Bounds on ground-state correlations in the spinless t–V model on the two-leg ladder at n = 1/3

Spinless fermions move on an infinite one-dimensional lattice with sites A and B in each cell. Each cell's bonds, with the far end's cell offset in brackets, are of two types:
  α (legs): A–A(1), B–B(1)
  β (rungs): A–B
Each site has three bonds.

  H = Σ_bonds [−t T_ij + V n_i n_j],

with T_ij = c†_i c_j + h.c. and n_i = c†_i c_i. Here t = 1 and V = 2. There are n = 1/3 fermions per site, or 2/3 per cell, and e is the ground-state energy per site. What can be proved about ⟨n(A0) n(B0)⟩ and ⟨T(A0,A1)⟩ and about other local means, in any ground state averaged over the translations and point symmetries of H? Sites are named by position, so B1 is site B of cell 1.

Bounds and proved ranges are rounded outwards (lower ends down, upper ends up), and a tiny safety margin can shift even round values. Percentages and ratios come from the printed numbers.

The state's expectation values (moments) have the given density, and obey four more kinds of constraint. Minimizing and maximizing a mean over all symmetric moments that do so is a semidefinite program, whose dual certifies the range.

Positivity: ⟨O†O⟩ ≥ 0 for every O on one bond, and for all linear combinations of the following. Operators are taken from windows: those of radius 0 to 8, counted in bonds, around the sites A0 B0 A1 B1 A2 B2 A3 B3 hold 8, 12, 16, 20, …, 36 and 40 sites. The largest supplies c_i. That of radius 6 supplies n_i; c†_i c_j; c_i c_j; ñ_i c_j. Here a pair i, j is a bond; ñ_i = n_i − ½. Adjoints are included. Positivity is also imposed for all O on the sites A0 B0 A1 B1 A2 B2. These involve 648 moments and give e ≥ −0.5297.

Energy: a ground state lies below every trial state. Uncorrelated sites, filled at random, have energy 1/3. A Hartree–Fock state in a tripled cell (densities that differ by up to 0.48 on equivalent sites) gives e ≤ −0.4733. Matrix-product states of bond dimension 16, 40 and 100 give e ≤ −0.5026, −0.5039 and −0.5040. So the moments' energy is held below −0.5040.

Stationarity: ⟨[H, O]⟩ = 0 for every number-conserving O. A search among O of low degree gave four independent equations with no new moments, raising the bound to −0.5287.

Stability: the state is a ground state of H − μN for some chemical potential μ, so ⟨O†[H − μN, O]⟩ ≥ 0. This is imposed for linear combinations of one-site operators from the window of radius 6. Since μ is unknown, they have to conserve N. For Hermitian O it is the sum rule ⟨[O, [H, O]]⟩ ≥ 0:
  O = n(A0) gives ⟨T(A0,B0)⟩ + 2⟨T(A0,A1)⟩ ≥ 0.

The table has the proved ranges as constraints are added, and then as some are weakened again.
constraints | ⟨n(A0) n(B0)⟩ | ⟨T(A0,A1)⟩ | seconds
single bonds and energy | 0.000 to 0.249 | 0.170 to 0.667 | <0.1
positivity and energy | 0.005 to 0.083 | 0.325 to 0.519 | 8
+ stationarity | 0.010 to 0.071 | 0.327 to 0.516 | 9
+ stability | 0.010 to 0.071 | 0.327 to 0.516 | 9
all four, with the mean-field ceiling −0.4733 | 0.000 to 0.089 | 0.265 to 0.532 | 10
no energy ceiling | 0.000 to 0.334 | −0.001 to 0.543 | 8
no energy ceiling and no stability | 0.000 to 0.334 | −0.544 to 0.543 | 8
For ⟨n(A0) n(B0)⟩, stationarity narrows the range by 22%. With no ceiling it is 5.5 times as wide. For ⟨T(A0,A1)⟩, stationarity narrows the range by 2.6%. With no ceiling it is 2.9 times as wide, and there stability cuts 50% of the range.

With all constraints, the proved ranges are these, beside uncertified values.
mean | bonds apart | proved range | best trial state | mean field
⟨T(A0,A1)⟩ | 1 | 0.327 to 0.516 | 0.427 | 0.430
⟨T(A0,B0)⟩ | 1 | 0.143 to 0.526 | 0.347 | 0.346
⟨T(A0,A2)⟩ | 2 | −0.082 to 0.231 | 0.090 | 0.089
⟨T(A0,B1)⟩ | 2 | 0.067 to 0.238 | 0.161 | 0.154
⟨T(A0,B2)⟩ | 3 | −0.176 to −0.026 | −0.113 | −0.108
⟨T(A0,A3)⟩ | 3 | −0.155 to 0.093 | −0.002 | 0.000
⟨T(A0,A4)⟩ | 4 | −0.132 to 0.170 | 0.064 | 0.037
⟨T(A0,B3)⟩ | 4 | −0.231 to 0.037 | −0.154 | −0.124
⟨n(A0) n(B0)⟩ | 1 | 0.010 to 0.071 | 0.039 | 0.053
⟨n(A0) n(A1)⟩ | 1 | 0.008 to 0.046 | 0.029 | 0.038
⟨n(A0) n(B1)⟩ | 2 | 0.101 to 0.158 | 0.134 | 0.118
⟨n(A0) n(A2)⟩ | 2 | 0.060 to 0.182 | 0.111 | 0.094
⟨n(A0) n(A3)⟩ | 3 | 0.019 to 0.208 | 0.129 | 0.140
⟨n(A0) n(B2)⟩ | 3 | 0.058 to 0.173 | 0.112 | 0.119
⟨n(A0) n(A4)⟩ | 4 | 0.006 to 0.213 | 0.098 | 0.096
⟨n(A0) n(B3)⟩ | 4 | 0.010 to 0.196 | 0.086 | 0.078

The ranges exclude none of the mean-field values. The energy itself is known to 2.9% of the 0.8373 gained over the uncorrelated sites: −0.5287 ≤ e ≤ −0.5040.